A moment bootstrap for the t–J model on the honeycomb bilayer at n = 5/8

Spin-½ electrons move on an infinite two-dimensional lattice with sites A, B, C and D in each cell, and the operators c are projected so that no site is doubly occupied. Each cell's bonds, with the far end's cell offset in brackets, are of two types:
  α: A–B, C–D, B–A(1,0), D–C(1,0), B–A(0,1), D–C(0,1), with t = 1, J = 0.4
  β (between the layers): A–C, B–D, with t = 1.5, J = 0.9
Each site has four bonds.

  H = Σ_bonds [−t T_ij + J(S_i·S_j − (1/4) n_i n_j)],

with T_ij = Σ_σ (c†_iσ c_jσ + h.c.), n_i = n_i↑ + n_i↓ and S_i the spin at i. There are n = 5/8 electrons per site, or 5/2 per cell, and e is the ground-state energy per site. Which families of operators raise the lower bound on e most?

Bounds on e are rounded outwards (lower ones down, upper ones up), and a tiny safety margin can shift even round values. Gaps and percentages come from the rounded bounds.

For any operators O_a, the matrix ⟨O_a† O_b⟩ is positive semidefinite. The expectation values (moments) of a ground state averaged over the symmetries of H obey this. So the least energy of all symmetric moments that do, and that have the given density, is a lower bound, which a sum of squares certifies. Sites are named by position, so B10 is site B of cell (1,0). The equation of motion
  [c↑(A11), H] = −[c↑(B01) + c↑(B10) + c↑(B11)] − 1.5 c↑(C11) − 0.1 [n(B01) + n(B10) + n(B11)] c↑(A11) + 0.2([S(B01) + S(B10) + S(B11)]·σ c(A11))↑ + 0.5 n(A11) [c↑(B01) + c↑(B10) + c↑(B11)] − (S(A11)·σ [c(B01) + c(B10) + c(B11)])↑ − 0.225 n(C11) c↑(A11) + 0.45(S(C11)·σ c(A11))↑ + 0.75 n(A11) c↑(C11) − 1.5(S(A11)·σ c(C11))↑
suggests which O to try, with σ the Pauli matrices.

Positive density matrices on single bonds, kept throughout, give e ≥ −1.9501. At that optimum the amplitudes g = ⟨c†_i↑ c_j↑⟩ around a site have Σg² = 4 × 0.188² ≈ 0.141, within Pauli's limit ⟨n↑⟩(1 − ⟨n↑⟩) = 0.313 × 0.687 ≈ 0.215. Operators are taken from windows: those of radius 0 to 4, counted in bonds, around the sites A00 B00 C00 D00 A01 hold 5, 14, 31, 52 and 81 sites. Taking as O every c_i and c†_i in the largest window gives −1.6278. That optimum has Σg² = 3 × 0.139² + 0.145² ≈ 0.079. The site is empty, spin up or spin down with probabilities 0.375, 0.3125 and 0.3125, and Cauchy–Schwarz limits Σg² to 0.375 × 0.3125 ≈ 0.117. With windows of radius 0, 1, 2, 3 and 4 this bound is −1.8844, −1.6886, −1.6464, −1.6338 and −1.6278.

Upper bounds come from trial states. Uncorrelated sites, filled at random, have energy −105/1024. A Fermi sea with one fixed spin direction on each site (a net spin of 0.31 per site) gives e ≤ −0.8851. Separate strips holding 7/8 of the bonds, in matrix-product states of bond dimension 120, give e ≤ −1.0862. A gap is the distance from a lower bound to −1.0862, relative to the energy −105/1024 + 1.0862 ≈ 0.9837 gained over the uncorrelated sites.

Each round now tries every remaining family and keeps the best. One-site operators fill the window of radius 2, and the others that of radius 1, which has 18 bonds. Here a pair i, j is a bond; l is two bonds from i; ñ_i = n_i − 2/3. Adjoints and all spin components are included. The 5-site ρ is the density matrix of the sites A00 B00 C00 D00 A01. Trials above a size limit were skipped. Each entry is the rise of the rounded lower bound, in percent of the distance 0.5416 from −1.6278 to the upper bound, and 0 stands for anything under 0.05.
family | new moments at first | round 1 | round 2 | round 3
{n_i, S_i, c†_i c_j} | 194 | 24.5 | 0 | 0.4
c_i c_j | 48 | 0 | 0 | 0
ñ_i c_j | 181 | 14.6 | 1.9 | not tried
S_i c_j | 249 | 70.2 | kept | kept
S_i S_j | 67 | 5.5 | 0 | 0
S_i c_l | 582 | 0 | 3.5 | kept
S_i S_l | 168 | 0 | 0 | 0
5-site ρ | 467 | 51.3 | 0.5 | not tried
Once S_i c_j is in, the gain from S_i c_l grows from 0% to 3.5%. Most of what 5-site ρ offered in round 1 is also supplied by S_i c_j. Most of what {n_i, S_i, c†_i c_j} offered in round 1 is also supplied by S_i c_j.

In the ladder each row adds to those above it. The last columns are some uncertified means at one optimum. Sums and limits use their unrounded values.
added | moments | largest matrix | seconds for this solve alone | lower bound | gap | T_ij on α | S_i·S_j on α | n_i n_j on α | T_ij on β | S_i·S_j on β | Σg² | its Cauchy–Schwarz limit
bonds only | 7 | 2 | <0.1 | −1.9501 | 88% | 0.750 | −0.188 | 0.250 | 0.750 | −0.188 | 0.141 | 0.117
c_i | 58 | 81 | 0.2 | −1.6278 | 55% | 0.555 | −0.260 | 0.347 | 0.581 | −0.251 | 0.079 | 0.117
S_i c_j | 307 | 117 | 0.8 | −1.2477 | 16% | 0.417 | −0.081 | 0.373 | 0.540 | −0.177 | 0.051 | 0.117
S_i c_l | 1227 | 173 | 7 | −1.2290 | 15% | 0.427 | −0.070 | 0.382 | 0.496 | −0.174 | 0.050 | 0.117
{n_i, S_i, c†_i c_j} | 1396 | 173 | 8 | −1.2271 | 14% | 0.425 | −0.072 | 0.380 | 0.497 | −0.173 | 0.049 | 0.117
A spin with four neighbours has Σ_j S_i·S_j ≥ −1.5. In the row 'c_i', a site holds a spin with probability 0.625, which allows −0.938, yet the sum is −1.032. The later rows respect this to 0.01.

From the bound −1.2271 after round 3, leaving out S_i c_j costs 0.2022; c_i costs 0.1305; S_i c_l costs 0.0206; {n_i, S_i, c†_i c_j} costs 0.0019.

The gap 0.1409 of the best bound splits among the terms of H by the difference of their uncertified means:
term | coefficient per site | mean in the bound | in the best trial state | part of the gap
T_ij on α bonds | −1.5 | 0.425 | 0.317 | 0.162
S_i·S_j on α bonds | 0.6 | −0.072 | −0.015 | 0.034
n_i n_j on α bonds | −0.15 | 0.380 | 0.360 | 0.003
T_ij on β bonds | −0.75 | 0.497 | 0.532 | −0.026
S_i·S_j on β bonds | 0.45 | −0.173 | −0.246 | −0.033
n_i n_j on β bonds | −0.1125 | 0.348 | 0.342 | 0.001

Result: −1.2271 ≤ e ≤ −1.0862, a gap of 14%. The best mean-field energy found, −0.8851, is too high by 0.2011 to 0.3420.